LiBe⁶⁺ at a bond length of 2.5, lowest δ state: a lower bound from the local energy, built term by term

An electron moves around two fixed nuclei on the z axis: A, of charge 4, at z = −1.25, and B, of charge 3, at z = 1.25. Its distances are a from A and b from B. E is the lowest level with angular momentum 2 about the z axis. In atomic units, without the constant Coulomb energy between A and B,
  H = −∇²/2 + V, with V = −4/a − 3/b.
A large variational calculation gives E ≈ −1.92617 (computed), and the continuum for this symmetry starts at 0. The task is to prove a lower bound without a basis set.

Use the prolate spheroidal coordinates λ = 2(a + b)/5 and μ = 2(a − b)/5, and let p = λ² − μ², so that λ ≥ 1, −1 ≤ μ ≤ 1 and V = 4μ/(5p) − 28λ/(5p). The lowest state is unique and has no nodes beyond those that its symmetry forces, so it is χ times a function of λ and μ, where χ = (x + iy)². As ∇²χ = 0, ∇²(χf) = χΔf, where Δf = ∇²f + 2∇χ·∇f/χ. Then
  |∇λ|² = 16(λ² − 1)/(25p), |∇μ|² = 16(1 − μ²)/(25p), ∇λ·∇μ = 0, Δλ = 96λ/(25p), Δμ = −96μ/(25p).

The local energy of φ = χ exp(−S) is
  W = Hφ/φ = V + ΔS/2 − |∇S|²/2.
For any state ψ of this form, integration by parts gives ⟨ψ|H − W|ψ⟩ = ∫|∇ψ − ψ∇φ/φ|²/2 ≥ 0, so E ≥ inf W (Barta's inequality). Here S must be finite inside the region. It may have cusps, but no kink across a surface, which would add a delta function to W. W is concave in the coefficients of S, so optimizing them is a convex problem with one constraint for each configuration, and only a few constraints are active. Adding a multiple of f to S changes W at the rate Δf/2 − ∇S·∇f. It can raise the best bound by at most its coefficient times the sum of these rates, weighted by the active constraints' Lagrange multipliers. Limits are for ε → 0⁺. Where W diverges, the constraint is that its leading coefficient is not negative, and the rates are those of that coefficient. The rates use the printed coefficients. Multipliers and optimized values are only computed. The multipliers add up to 1, apart from those where W diverges, and negligible ones are left out. “Proved” means that W ≥ the bound, with its denominators cleared, was verified rigorously for all configurations by Bernstein subdivision. Proved bounds are rounded down, and the gaps and their percentages come from the bounds and E as printed.

Start with S = αλ + βμ, for which
  W = −8α²(λ² − 1)/(25p) − 8β²(1 − μ²)/(25p) + 4(12α − 35)λ/(25p) + 4(5 − 12β)μ/(25p).
With β = 0.42 and α = 2.92, E ≥ −2.73 is proved, which leaves a gap of 0.80 to the computed E.
At the optimum, the active constraints are:
  (1) λ = 3, μ = 1 (on the axis, 2.5 from B): W = −0.32α² + 0.72α − 0.24β − 2, multiplier 1
  (2) λ = 1, μ = ε − 1 (at A): εW → 0.96α + 0.96β − 3.2, multiplier 0.72
  (3) λ = 1 + ε, μ = 1 (at B): εW → 0.96α − 0.96β − 2.4, multiplier 0.47
Constraint (1) lies on μ = 1, where
  W = −8α²/25 + 4(5 − 12β)/(25(λ² − 1)) + 4(12α − 35)λ/(25(λ² − 1)).

Each new term comes from a scan of simple ones, with constants sized from the variational wave function. Every candidate in turn is added, with all the coefficients roughly optimized, and one is picked by how much of the gap it closes, with a penalty for a long Δf. The other candidates shown are sampled afterwards, favouring those that gain, but leaving out any that beat it or nearly tie. Pairs of the candidates shown are tried too, though some may be skipped. A pair is kept only if it looks clearly better than those tried that include the term picked and have no tiny coefficient. The search also tries dropping a term that it added earlier, or changing any constant in it. These tries are reported only when they are adopted.

Round 1. About 30 candidates are tried for a term γf, including these:
  f = μ⁴, Δf = 192(μ² − 3μ⁴)/(25p).
  f = μ³, Δf = 96(μ − 4μ³)/(25p).
  f = μ², Δf = 32(1 − 7μ²)/(25p).
  f = 1/λ², Δf = −96(1/λ⁴ + 1/λ²)/(25p).
  f = ln(0.5 + μ²), Δf = (32(1 − 7μ²)/(0.5 + μ²) + 64(μ⁴ − μ²)/(0.5 + μ²)²)/(25p).
  f = μ⁶, Δf = 96(5μ⁴ − 11μ⁶)/(25p).
With all the coefficients optimized again:
  f | rates at (1), (2), (3) | weighted sum | best γ | bound
  μ⁴ | −0.96, −3.8, −3.8 | −5.5 | −0.45 | −2.07
  μ³ | −0.72, 2.88, −2.88 | 0 | no gain (meaning under about 1% of what is left to gain)
  μ² | −0.48, −1.9, −1.9 | −2.7 | −0.46 | −1.96
  1/λ² | 0.11, −1.9, −1.9 | −2.2 | no gain
  ln(0.5 + μ²) | −0.32, −1.3, −1.3 | −1.9 | −0.52 | −2.05
  μ⁶ | −1.4, −5.8, −5.8 | −8.3 | −0.41 | −2.15
Keep μ², so that S = αλ + βμ + γμ².
With γ = −0.46, β = 0.52 and α = 2.25, E ≥ −1.959 is proved, which leaves a gap of 0.033.
At the optimum, the active constraints are:
  (1) λ = 1.87, μ = −0.36 (1.9 from A): multiplier 0.91
  (2) λ = 1.87, μ = 0.94 (1.2 from B): multiplier 0.09

Round 2. About 25 candidates are tried for a term δf, including these:
  f = μ²/λ, Δf = 32(1/λ − μ²/λ³ − 9μ²/λ)/(25p).
  f = ln(0.5 + λ), Δf = (96λ/(0.5 + λ) − 16(λ² − 1)/(0.5 + λ)²)/(25p).
  f = μ²/(0.5 + λ), Δf = (32(1 − 7μ²)/(0.5 + λ) − 96λμ²/(0.5 + λ)² + 32μ²(λ² − 1)/(0.5 + λ)³)/(25p).
  f = 1/(2 + μ), Δf = (96μ/(2 + μ)² + 32(1 − μ²)/(2 + μ)³)/(25p).
With all the coefficients optimized again:
  f | rates at (1), (2) | weighted sum | best δ | bound
  μ²/λ | 0.073, −0.59 | 0.013 | 0.060 | −1.958
  ln(0.5 + λ) | −0.043, −0.055 | −0.044 | −0.48 | −1.937
  μ²/(0.5 + λ) | 0.055, −0.49 | 0.0060 | 0.093 | −1.958
  1/(2 + μ) | 0.014, 0.080 | 0.020 | 0.38 | −1.952
Keep ln(0.5 + λ), so that S = αλ + βμ + γμ² + δ ln(0.5 + λ).
With δ = −0.49, γ = −0.45, β = 0.518 and α = 2.446, E ≥ −1.938 is proved, which leaves a gap of 0.012.
At the optimum, the active constraints are:
  (1) λ = 2.02, μ = −0.36 (2.1 from A): multiplier 0.83
  (2) λ = 2.04, μ = 0.94 (1.4 from B): multiplier 0.11
  (3) λ = 1, μ = −0.36 (between A and B, 0.80 from A): multiplier 0.06
Constraint (3) lies on λ = 1, where
  W = 16γ/25 + 4(12α + 8δ − 35)/(25(1 − μ²)) + 4(5 − 12β)μ/(25(1 − μ²)) − 96γμ²/(25(1 − μ²)) − 8(β + 2γμ)²/25.

Round 3. About 20 candidates are tried for a term ηf, including these:
  f = μ²/λ.
  f = μ³.
  f = λμ, Δf = 0.
  f = ln(0.05 + μ²), Δf = (32(1 − 7μ²)/(0.05 + μ²) + 64(μ⁴ − μ²)/(0.05 + μ²)²)/(25p).
  f = μ²/(5 + λ), Δf = (32(1 − 7μ²)/(5 + λ) − 96λμ²/(5 + λ)² + 32μ²(λ² − 1)/(5 + λ)³)/(25p).
  f = μ⁶.
  f = 1/λ².
With all the coefficients optimized again:
  f | rates at (1), (2), (3) | weighted sum | best η | bound
  μ²/λ | 0.062, −0.38, 0.17 | 0.020 | no gain
  μ³ | −0.13, −1.4, −0.59 | −0.30 | −0.057 | −1.9284
  λμ | 0.165, −1.29, −0.539 | −0.037 | no gain
  ln(0.05 + μ²) | −0.57, −1.1, −2.6 | −0.75 | −0.0025 | −1.9358
  μ²/(5 + λ) | 0.0149, −0.137, 0.0681 | 0.0014 | no gain
  μ⁶ | 0.033, −2.1, 0.15 | −0.19 | −0.0091 | −1.9369
  1/λ² | 0.12, 0.15, −4.4 | −0.15 | −0.0062 | −1.9368
Keep μ³, so that S = αλ + βμ + γμ² + δ ln(0.5 + λ) + ημ³.
With η = −0.056, δ = −0.494, γ = −0.445, β = 0.5185 and α = 2.437, E ≥ −1.9285 is proved, which leaves a gap of 0.0023.
At the optimum, the active constraints are:
  (1) λ = 2.03, μ = −0.52 (1.9 from A): multiplier 0.66
  (2) λ = 2.03, μ = 0.3 (2.2 from B): multiplier 0.27
  (3) λ = 1, μ = 0.3 (between A and B, 0.88 from B): multiplier 0.07

Round 4. About 20 candidates are tried for a term ζf, including these:
  f = μ²/(0.5 + μ²), Δf = 64(1 − 13μ² − 6μ⁴)/(25(1 + 2μ²)³(λ² − μ²)).
  f = λμ.
  f = ln(0.05 + μ²).
  f = ln(0.5 + μ²).
With all the coefficients optimized again:
  f | rates at (1), (2), (3) | weighted sum | best ζ | bound
  μ²/(0.5 + μ²) | −0.17, −0.072, −0.32 | −0.15 | −0.0077 | −1.92752
  λμ | 0.37, −0.40, −0.15 | 0.13 | no gain
  ln(0.05 + μ²) | −0.73, −1.1, −4.7 | −1.1 | −0.00040 | −1.92805
  ln(0.5 + μ²) | −0.15, −0.0099, −0.044 | −0.10 | −0.013 | −1.92730
Keep ln(0.5 + μ²), so that S = αλ + βμ + γμ² + δ ln(0.5 + λ) + ημ³ + ζ ln(0.5 + μ²).
With ζ = −0.013, η = −0.045, δ = −0.495, γ = −0.4164, β = 0.523 and α = 2.4361, E ≥ −1.92733 is proved, which leaves a gap of 0.0012.
At the optimum, the active constraints are:
  (1) λ = 2.03, μ = −0.61 (1.8 from A): multiplier 0.406
  (2) λ = 2.03, μ = −0.06 (2.5 from A): multiplier 0.3
  (3) λ = 2.03, μ = 0.5 (1.9 from B): multiplier 0.22
  (4) λ = 1, μ = −0.06 (between A and B, 1.2 from A): multiplier 0.07
  (5) λ = 1, μ = −0.62 (between A and B, 0.48 from A): multiplier 0.004

Round 5. About 18 candidates are tried for a term κf, including these:
  f = 1/λ².
  f = 1/(1.3 + μ), Δf = (96μ/(1.3 + μ)² + 32(1 − μ²)/(1.3 + μ)³)/(25p).
  f = μ²/(0.5 + μ²).
  f = 1/(1.3 − μ), Δf = (32(1 − μ²)/(1.3 − μ)³ − 96μ/(1.3 − μ)²)/(25p).
  f = λμ.
With all the coefficients optimized again:
  f | rates at (1), (2), (3), (4), (5) | weighted sum | best κ | bound
  1/λ² | 0.13, 0.12, 0.13, −3.9, −6.2 | −0.18 | −0.0063 | −1.92669
  1/(1.3 + μ) | −0.10, 0.12, 0.10, 0.50, −0.75 | 0.049 | 0.0013 | −1.92725
  μ²/(0.5 + μ²) | −0.214, 0.311, −0.263, 1.29, −1.32 | 0.034 | 0.0092 | −1.92714
  1/(1.3 − μ) | 0.072, 0.029, −0.16, 0.12, 0.44 | 0.013 | 0.0084 | −1.92718
  λμ | 0.51, −0.12, −0.59, −0.37, −0.64 | 0.013 | no gain
Keep 1/λ², so that S = αλ + βμ + γμ² + δ ln(0.5 + λ) + ημ³ + ζ ln(0.5 + μ²) + κ/λ².
With κ = −0.006, ζ = −0.013, η = −0.045, δ = −0.525, γ = −0.4162, β = 0.5229 and α = 2.4466, E ≥ −1.92672 is proved, which leaves a gap of 0.00055.

In all, S = 2.4466λ + 0.5229μ − 0.4162μ² − 0.525 ln(0.5 + λ) − 0.045μ³ − 0.013 ln(0.5 + μ²) − 0.006/λ²
gives E ≥ −1.92672. The gap is 0.068% of the first one, and 0.029% of the binding energy. Optimized, all the terms give −1.92669, and leaving out one that was added earlier would give:
  without μ²: −2.027
  without ln(0.5 + λ): −1.9398
  without μ³: −1.9368
  without ln(0.5 + μ²): −1.92777